Entropy of a five-state model with exclusions on the square lattice

Each site of the infinite square lattice is in one of the states a, b, c, d, e. Nearest neighbours must form one of the pairs aa, ab, ac, bb, cd, de, in either order. All allowed configurations have weight 1. Bound κ = lim Z^(1/N), where Z sums these weights on a rectangle of N sites with free boundaries. The entropy per site is ln κ.

Bounds are rounded outwards (lower ones down, upper ones up), and the gaps between them come from the printed numbers.

Let λₙ and μₙ be the growth factors of Z per row on an open strip and on a cylinder, with rows of n sites. Building Z column by column instead uses a matrix S that is symmetric, because the weights are mirror symmetric. Rayleigh's principle for S, with half of a strip as trial vector, gives κ^(n−m) ≥ λₙ/λₘ for odd m < n, and tr Sⁿ gives κⁿ ≤ μₙ for even n (Calkin–Wilf).

Each growth factor is the top eigenvalue of a transfer matrix T. Rows equivalent under spatial symmetry form one class. Entry (i, j) sums the weights of all rows of class j that can follow one of class i. Rows that are forbidden, or that nothing can follow, are left out.

Strip of 1, on a, b, c, d, e: T = [1 1 1 0 0; 1 1 0 0 0; 1 0 0 1 0; 0 0 1 0 1; 0 0 0 1 0] maps (23, 17, 13, 7, 3) to (53, 40, 30, 16, 7), so 16/7 ≤ λ₁ ≤ 40/17. Numerically, λ₁ ≈ 2.3180.
Strip of 2, on aa, ab, ac, bb, cd, de: T = [1 2 2 1 0 0; 1 2 1 1 0 0; 1 1 1 0 1 0; 1 2 0 1 0 0; 0 0 1 0 1 1; 0 0 0 0 1 1] has the characteristic factor x⁴ − 7x³ + 10x² + 7x − 12, so λ₂ ≈ 4.6396. Closing it changes nothing, so μ₂ = λ₂.
Strip of 3, on aaa, aab, aac, aba, abb, aca, acd, bab, bac, bbb, cac, cdc, cde, dcd, ded, ede: T = [1 2 2 1 2 1 0 1 2 1 1 0 0 0 0 0; 1 2 1 1 2 1 0 1 1 1 0 0 0 0 0 0; 1 1 1 1 1 1 1 0 0 0 0 0 0 0 0 0; 1 2 2 1 2 0 0 1 2 1 1 0 0 0 0 0; 1 2 1 1 2 0 0 1 1 1 0 0 0 0 0 0; 1 2 2 0 0 0 0 1 2 0 1 1 0 0 0 0; 0 0 1 0 0 0 0 0 1 0 1 1 1 0 0 0; 1 2 0 1 2 1 0 1 0 1 0 0 0 0 0 0; 1 1 0 1 1 1 1 0 0 0 0 0 0 0 0 0; 1 2 0 1 2 0 0 1 0 1 0 0 0 0 0 0; 1 0 0 1 0 1 2 0 0 0 0 0 0 1 0 0; 0 0 0 0 0 1 2 0 0 0 0 0 0 1 1 0; 0 0 0 0 0 0 1 0 0 0 0 0 0 1 1 0; 0 0 0 0 0 0 0 0 0 0 1 1 2 0 0 1; 0 0 0 0 0 0 0 0 0 0 0 1 2 0 0 1; 0 0 0 0 0 0 0 0 0 0 0 0 0 1 1 0], so λ₃ ≈ 9.5892.
Cylinder of 3, on aaa, aab, aac, abb, bbb: T = [1 3 3 3 1; 1 3 2 3 1; 1 2 2 1 0; 1 3 1 3 1; 1 3 0 3 1] has the characteristic factor x² − 8x − 8, so μ₃ = 4 + 2√6 ≈ 8.8990.
Cylinder of 4, on aaaa, aaab, aaac, aabb, abab, abac, abbb, acac, acdc, bbbb, cdcd, cded, dede: T = [1 4 4 4 2 4 4 2 0 1 0 0 0; 1 4 3 4 2 3 4 1 0 1 0 0 0; 1 3 3 2 1 2 1 1 1 0 0 0 0; 1 4 2 4 2 2 4 0 0 1 0 0 0; 1 4 2 4 2 2 4 1 0 1 0 0 0; 1 3 2 2 1 2 1 1 1 0 0 0 0; 1 4 1 4 2 1 4 0 0 1 0 0 0; 1 2 2 0 1 2 0 1 2 0 1 0 0; 0 0 1 0 0 1 0 1 2 0 1 1 0; 1 4 0 4 2 0 4 0 0 1 0 0 0; 0 0 0 0 0 0 0 1 2 0 1 2 1; 0 0 0 0 0 0 0 0 1 0 1 2 1; 0 0 0 0 0 0 0 0 0 0 1 2 1], so μ₄ ≈ 18.686.

Each eigenvalue lies between a Rayleigh quotient and the largest ratio (Tv)ᵢ/vᵢ of a positive vector (Collatz–Wielandt), and what follows uses those enclosures unrounded, or the exact values. The table takes the best m, and gives the least gap so far in ln κ over the entropy, Δ ≈ 0.731 per site. The time at n = 5 includes finding μ₅.
n | m | κ ≥ | κ ≤ | gap/Δ | time
2 | 1 | 2.0015 | 2.1540 | 10% | <0.01 s
3 | 1 | 2.0339 | – | 7.8% | <0.01 s
4 | 3 | 2.0741 | 2.0792 | 0.34% | 0.02 s
5 | 3 | 2.0751 | – | 0.27% | 0.06 s
6 | 5 | 2.07639 | 2.07668 | 0.019% | 0.5 s
7 | 5 | 2.07645 | – | 0.015% | 0.5 s
8 | 7 | 2.076528 | 2.076549 | 0.0014% | 16 s

Parity matters here: μ₃^(1/3) = 2.0723 is below κ.

Altogether 0.7306972 ≤ ln κ ≤ 0.7307074. With activities exp(∓0.01) for state a, μ₈ gives κ ≤ 2.065145 and κ ≤ 2.088070. By convexity, with κ ≥ 2.076528, its share ρ of the sites obeys 0.5496 ≤ ρ ≤ 0.5543.